A ladder of bounds on the lowest ¹Σ⁺, ³Σ⁺ and ³Π levels of BLiH⁷⁺ (line with spacings R and 3R/2, R = 0.8 bohr)

Two electrons move in the continuum around fixed nuclei: H, B and Li lie on a line in that order, with spacings R and 3R/2, where R = 0.8. In atomic units Ĥ = h₁ + h₂ + 1/r₁₂, with h = −∇²/2 − 1/r_H − 5/r_B − 3/r_Li. Energies omit the nuclear repulsion, 5/0.8 + 15/1.2 + 3/2 = 20.25. The point group is C∞v, of whose rotations about the z axis only multiples of 45° are used to sort the states. In each of the sectors ¹Σ⁺ (totally symmetric), ³Σ⁺ and ³Π (transforming like x), the levels are E₀ ≤ E₁ ≤ …, with each multiplet counted once. Enclose E₀.

Bounds are rounded outwards (lower ones and ρ down, upper ones up). Percentage gaps come from the printed numbers.

The simplest bound unites the centres. With the hydrogen-like g_A = −∇²/2 − 9/r_A, h = (1/9)g_H + (5/9)g_B + (1/3)g_Li, so dropping the repulsion and filling each g's shells gives at least −81 for singlets (1s²) and −50.625 for triplets (1s 2s). The states of h below −1.82 are counted by the eigenvalues above 1 of its Birman–Schwinger kernel. Expanding that in 1950 Sturmians, with a bound on the rest, shows that eigenvalue number 32 is at most 0.977, so there are only 31: 11×σ + 6×π + 3×δ + φ. Gaussian orbitals |i⟩ approximate those, and 4×σ + 2×π more allow for correlation. Bounds on their residuals prove h ≥ Σ eᵢ|i⟩⟨i| − 1.82(1 − P), where P projects on all 39. These are the main ones used below, with their radius about the centre of charge, their mean inverse distance from each kind of centre (which shows where they sit) and their e:

orbital | √⟨r²⟩ | ⟨1/r_H⟩ | ⟨1/r_B⟩ | ⟨1/r_Li⟩ | e
1σ | 0.463 | 1.25 | 5.00 | 0.84 | −16.264
2σ | 0.930 | 0.57 | 1.02 | 2.91 | −9.298
3σ | 1.16 | 1.90 | 1.47 | 0.70 | −6.458
1π | 0.963 | 0.89 | 1.38 | 0.82 | −6.306
4σ | 1.1 | 0.72 | 1.37 | 1.30 | −5.525
2π | 1.4 | 0.70 | 0.85 | 0.96 | −4.307
5σ | 1.7 | 0.60 | 0.71 | 0.93 | −4.078
3π | 2.0 | 0.61 | 0.74 | 0.52 | −3.320
4π | 2.0 | 0.61 | 0.59 | 0.63 | −2.681

¹Σ⁺ has 15·16/2 (σ⊗σ) + 8·9/2 (π⊗π) + 3·4/2 (δ⊗δ) + 1·2/2 (φ⊗φ) = 163 configurations. ³Σ⁺ has 15·14/2 (σ⊗σ) + 8·7/2 (π⊗π) + 3·2/2 (δ⊗δ) = 136 configurations. ³Π has 15·8 (σ⊗π) + 8·3 (π⊗δ) + 3·1 (δ⊗φ) = 147 configurations. Without repulsion a configuration has its bare energy, the sum of its e. A state with an electron outside P is only known to lie above −16.264 − 1.82 = −18.084, a ceiling on every bound from these orbitals. Bazley's projection restores part of the repulsion: by Cauchy–Schwarz, 1/r₁₂ is at least the operator that is (Q r₁₂ Q)⁻¹ on a set Q of configurations and 0 elsewhere, so that replacement lowers every level.

Alone in Q, a configuration is lifted by 1/⟨r₁₂⟩, which is less than its true ⟨1/r₁₂⟩, while the others stay at their bare energies. The lowest few are:

sector | configuration | bare | ⟨r₁₂⟩ | bare + 1/⟨r₁₂⟩ | ⟨1/r₁₂⟩
¹Σ⁺ | (1σ)² | −16.264 − 16.264 = −32.528 | 0.4386 | −30.25 | 3.12
¹Σ⁺ | 1σ 2σ | −16.264 − 9.298 = −25.562 | 1.164 | −24.70 | 1.03
¹Σ⁺ | 1σ 3σ | −16.264 − 6.458 = −22.722 | 0.9276 | −21.64 | 1.48
¹Σ⁺ | 1σ 4σ | −16.264 − 5.525 = −21.789 | 1.116 | −20.89 | 1.30
³Σ⁺ | 1σ 2σ | −16.264 − 9.298 = −25.562 | 1.190 | −24.72 | 0.937
³Σ⁺ | 1σ 3σ | −16.264 − 6.458 = −22.722 | 0.9828 | −21.70 | 1.21
³Σ⁺ | 1σ 4σ | −16.264 − 5.525 = −21.789 | 1.143 | −20.91 | 1.05
³Σ⁺ | 1σ 5σ | −16.264 − 4.078 = −20.342 | 1.798 | −19.79 | 0.671
³Π | 1σ 1π | −16.264 − 6.306 = −22.570 | 0.9717 | −21.54 | 1.23
³Π | 1σ 2π | −16.264 − 4.307 = −20.571 | 1.440 | −19.88 | 0.820
³Π | 1σ 3π | −16.264 − 3.320 = −19.584 | 1.856 | −19.05 | 0.688
³Π | 1σ 4π | −16.264 − 2.681 = −18.945 | 1.953 | −18.43 | 0.591

With Q made of all configurations of the lowest orbitals (46 s in all), each sector's first two levels are bounded as follows:

orbitals | size of Q in ¹Σ⁺ | E₀ ≥ | E₁ ≥ | size of Q in ³Σ⁺ | E₀ ≥ | E₁ ≥ | size of Q in ³Π | E₀ ≥ | E₁ ≥
1 | 1 | −30.248 | −25.562 | 0 | −25.562 | −22.722 | 0 | −22.570 | −20.571
2 | 3 | −30.231 | −24.686 | 1 | −24.722 | −22.722 | 0 | −22.570 | −20.571
3 | 6 | −30.196 | −24.677 | 3 | −24.709 | −21.789 | 0 | −22.570 | −20.571
5 | 7 | −30.189 | −24.677 | 3 | −24.709 | −21.789 | 3 | −21.536 | −20.571
8 | 13 | −30.136 | −24.652 | 7 | −24.693 | −21.685 | 8 | −21.520 | −19.858
13 | 22 | −30.128 | −24.634 | 13 | −24.680 | −21.681 | 18 | −21.487 | −19.857
18 | 47 | −30.107 | −24.629 | 34 | −24.676 | −21.648 | 36 | −21.485 | −19.852
31 | 94 | −30.096 | −24.623 | 73 | −24.672 | −21.638 | 87 | −21.473 | −19.828
35 | 126 | −30.049 | −24.607 | 102 | −24.663 | −21.624 | 115 | −21.469 | −19.806
39 | 163 | −29.840 | −24.595 | 136 | −24.656 | −21.574 | 147 | −21.423 | −19.797

For a normalized ψ of K symmetrized correlated Gaussians, λ = ⟨Ĥ⟩ is an upper bound and r = (Ĥ − λ)ψ is the residual. If λ < ρ ≤ E₁, then (Ĥ − E₀)(Ĥ − ρ) ≥ 0, which gives Temple's E₀ ≥ λ − ‖r‖²/(ρ − λ). Even with half its kinetic energy, h is certified to stay above −32. So with T the electrons' kinetic energy and any s > 0, Ĥ + c ≥ (T + s)/2 for c = 64 + s/2. Dividing the product by Ĥ + c discounts the residual's short wavelengths, and gives the weighted bound E₀ ≥ λ − μ(ρ + c)/(ρ − λ) for a certified μ ≥ 2⟨r|(T + s)⁻¹|r⟩. Both norms are rounded up far enough to cover the rounding of λ.

¹Σ⁺ has ρ = −24.595, s = 20 and c = 74:

K | λ | ‖r‖² | μ | Temple's bound | weighted bound | seconds
4 | −29.396 | 207 | 0.305 | −72.6 | −32.535 | 0.2
8 | −29.517 | 104 | 0.0712 | −50.7 | −30.232 | 0.5
16 | −29.546 | 58.6 | 0.0140 | −41.4 | −29.686 | 1.1
32 | −29.5517 | 23.8 | 0.00179 | −34.36 | −29.5696 | 2.4
64 | −29.55241 | 9.36 | 0.000178 | −31.45 | −29.55419 | 6.1
128 | −29.552480 | 3.27 | 1.23×10⁻⁵ | −30.213 | −29.552603 | 17
256 | −29.5524849 | 2.48 | 1.67×10⁻⁶ | −30.053 | −29.5525016 | 57

In the last row ρ − λ = 4.9574849, so the weighted bound subtracts 1.67×10⁻⁶·49.405/4.9574849 ≤ 0.0000167.

³Σ⁺ has ρ = −21.574, s = 20 and c = 74:

K | λ | ‖r‖² | μ | Temple's bound | weighted bound | seconds
4 | −24.359 | 151 | 0.430 | −78.6 | −32.454 | 0.2
8 | −24.559 | 99.9 | 0.130 | −58.1 | −26.843 | 0.4
16 | −24.618 | 60.3 | 0.0329 | −44.5 | −25.185 | 0.9
32 | −24.6337 | 23.2 | 0.00513 | −32.22 | −24.7216 | 2.1
64 | −24.63602 | 8.11 | 0.000544 | −27.29 | −24.64534 | 5.2
128 | −24.636238 | 4.25 | 5.23×10⁻⁵ | −26.03 | −24.637134 | 15
256 | −24.636255 | 1.93 | 6.32×10⁻⁶ | −25.267 | −24.636364 | 50

In the last row ρ − λ = 3.062255, so the weighted bound subtracts 6.32×10⁻⁶·52.426/3.062255 ≤ 0.000109.

³Π has ρ = −19.797, s = 20 and c = 74 (its Gaussians also reach ³Φ, which Bazley's bound puts above −18.116):

K | λ | ‖r‖² | μ | Temple's bound | weighted bound | seconds
4 | −21.217 | 126 | 0.237 | −110.0 | −30.264 | 0.3
8 | −21.341 | 69.3 | 0.0720 | −66.3 | −23.869 | 0.7
16 | −21.380 | 42.7 | 0.0165 | −48.4 | −21.945 | 1.6
32 | −21.389 | 17.9 | 0.00318 | −32.7 | −21.498 | 3.4
64 | −21.3902 | 9.25 | 0.000613 | −27.20 | −21.4111 | 8.4
128 | −21.39051 | 4.24 | 9.73×10⁻⁵ | −24.06 | −21.39382 | 24
256 | −21.39054 | 3.71 | 3.70×10⁻⁵ | −23.72 | −21.39180 | 79

In the last row ρ − λ = 1.59354, so the weighted bound subtracts 3.70×10⁻⁵·54.203/1.59354 ≤ 0.00126.

Here are the lower bounds together. In brackets is each one's gap to the best upper bound, relative to the ionization energy (the ion's ground energy, from a separate trial function, less this level's upper bound: −16.256 + 29.552 = 13.296 for ¹Σ⁺, −16.256 + 24.636 = 8.380 for ³Σ⁺, −16.256 + 21.390 = 5.134 for ³Π).

method | ¹Σ⁺ | ³Σ⁺ | ³Π
united centres | −81 (387%) | −50.625 (310%) | −50.625 (569%)
bare | −32.528 (22%) | −25.562 (11%) | −22.570 (23%)
Bazley, one configuration | −30.248 (5.2%) | −24.722 (1.0%) | −21.541 (2.9%)
Bazley, 39 orbitals | −29.840 (2.2%) | −24.656 (0.24%) | −21.423 (0.63%)
Temple | −30.053 (3.8%) | −25.267 (7.5%) | −23.72 (45%)
weighted | −29.5525016 (0.00013%) | −24.636364 (0.0013%) | −21.39180 (0.025%)
E₀ ∈ | [−29.5525016, −29.5524849] | [−24.636364, −24.636255] | [−21.39180, −21.39054]

³Σ⁺ − ¹Σ⁺ is in [4.9161209, 4.9162466], and the first row whose bound on ³Σ⁺ proves that order is "bare". ³Π − ¹Σ⁺ is in [8.1606849, 8.1619616], and the first row whose bound on ³Π proves that order is "bare". Adding 20.25 for the centres puts ¹Σ⁺ above −9.303, at least 12.669 above separated ground-state B³⁺ + Li³⁺ + H⁺ (at most −(5 − 5/16)² ≤ −21.972, by a screened 1s² trial function). Adding 20.25 for the centres puts ³Σ⁺ above −4.387, at least 12.613 above separated ground-state B⁴⁺ + Li²⁺ + H⁺ (−25/2 − 9/2 = −17). The lowest triplet is ³Σ⁺, as the same methods give ³Π ≥ −21.39180, ³Δ ≥ −19.203, ³Φ ≥ −18.116 and at least −18.084 in every other sector. The last trial functions have these means, which are not bounds (Σ runs over the electrons, and equivalent centres are averaged):

state | kinetic energy | r₁₂ | 1/r₁₂ | Σ1/r_H | Σ1/r_B | Σ1/r_Li
¹Σ⁺ | 21.952 | 0.486 | 2.802 | 2.487 | 9.347 | 1.694
³Σ⁺ | 17.501 | 1.23 | 0.899 | 1.807 | 5.957 | 3.816
³Π | 15.515 | 1.07 | 1.113 | 2.076 | 6.185 | 1.673